Sum-rule bounds on the polarizability of carbon monosulfide

Carbon monosulfide, CS, has a bond of 1.53 Å, with z pointing from C to S. Ĥ is the Coulomb Hamiltonian of 10 electrons (12 more are frozen) in 10 orbitals: 5σ² 6σ² 7σ² 2π⁴ of Hartree–Fock (RHF) in aug-cc-pVDZ, and the 5 virtual combinations spanning their coupled response to an electric field along z. Its rounded integrals define a finite-basis problem, not the continuum one. Energies are in Eh, with totals counted from E(RHF) = −435.334 Eh. The Fock levels are 5σ −1.110 (59% on S), 6σ −0.694 (67% on S), 7σ −0.472 (78% on C), 2π −0.466 (72% on S), v₁ 0.063, v₂ 0.226, v₃ 0.390 and v₄ 0.773. Percentages are uncertified weights of orbitals on atoms and, below, of vectors in excitations i → a of the RHF determinant (only the largest are listed).

ψ is the lowest of 5180 ¹A₁ states (in C₂v). An excited state n, at ω above it, has strength s = |⟨n|Z|ψ⟩|², where Z sums the electrons' coordinates. Bound α_zz = 2Σs/ω in atomic units, from the sums m_k = Σsωᵏ, which are expectation values in ψ, and a sharp floor under ω. Bounds are rounded outwards. Widths are taken from the printed bounds; other table entries, intermediate steps and diagnostics use unrounded values.

Z takes ψ into 5179 excited ¹A₁ states, as 54% 2π → v₁ and 30% 7σ → v₂. The lowest (97% 2π → v₁) has ω ≥ Δ = 0.255. Both ψ and Δ come from an untimed diagonalization, and are then verified. The sums are m₀ = 8.07053, m₁ = 3.71232, m₂ = 1.87159 and m₃ = 1.13434. Putting every ω at Δ gives Unsöld's α_zz ≤ 2m₀/Δ = 16.141/0.255 ≈ 63.3. The mean is a₁ = m₁/m₀ = 0.45998, so by convexity α_zz ≥ 16.141/0.45998 ≈ 35.0. With the variance b₁² = m₂/m₀ − a₁² ≈ 0.02032, the worst case is a 2×2 matrix with elements a₁, b₁ and a* that has one level at Δ. That needs a* = 0.255 + 0.02032/(0.45998 − 0.255) ≈ 0.3541, so α_zz ≤ 16.141/(0.45998 − 0.02032/0.3541) ≈ 40.1. From m₃ the true element is a₂ ≈ 1.208, and 16.141/(0.45998 − 0.02032/1.208) ≈ 36.42 is a lower bound again. In general the sums through m_2k fix k Lanczos steps, and α_zz = 2m₀/(a₁ − b₁²/(a₂ − b₂²/…)). As the derivatives of 1/ω alternate in sign, this is too low when cut off after a_k (Gauss), and too high when closed by the a* that puts a pole at Δ (Radau):
k | a_k | b_k | a* | α_zz ≥ | ≤ | width/middle
1 | 0.4600 | 0.1425 | 0.3541 | 35.0 | 40.1 | 14%
2 | 1.208 | 0.5363 | 0.5920 | 36.42 | 37.38 | 2.6%
3 | 1.989 | 0.8637 | 0.7889 | 36.61 | 36.84 | 0.63%
4 | 2.128 | 1.075 | 1.119 | 36.659 | 36.734 | 0.20%
5 | 2.683 | 1.100 | 1.029 | 36.675 | 36.699 | 0.065%
6 | 3.189 | 1.387 | 1.145 | 36.6794 | 36.6865 | 0.019%

The 6 steps take 140 ms. At k = 2, Gauss puts the rounded strengths 7.806 at 0.434 and 0.265 at 1.234, and Radau 0.972 at 0.255, 6.993 at 0.472 and 0.106 at 1.532. The uncertified spectrum's main lines are 0.908 at 0.381 (61% 2π → v₁), 6.16 at 0.424 (58% 7σ → v₂) and 0.433 at 0.629 (52% 6σ → v₂). Radau's pole at Δ gives 20% of its bound, but that level is dark. The upper side has 73% of the unrounded slack. The oscillator strengths sum to 2m₁ = 7.42, against 10 active electrons.

For comparison, coupled Hartree–Fock with all electrons and all of aug-cc-pVDZ gives α_zz = 36.4 (uncertified). At a frequency ν < 0.255, 2/ω becomes 1/(ω − ν) + 1/(ω + ν). At k = 6, the ν² coefficient of α_zz lies in [200.61, 201.56], and α_zz(ν) in:
ν | k = 1 | k = 2 | k = 6
0.076 | [36.0, 42.5] | [37.5, 39.0] | [37.877, 37.892]
0.15 | [39.2, 52.6] | [41.3, 44.8] | [41.851, 41.913]
0.23 | [46.7, 134.1] | [50.5, 79.9] | [51.8, 52.9]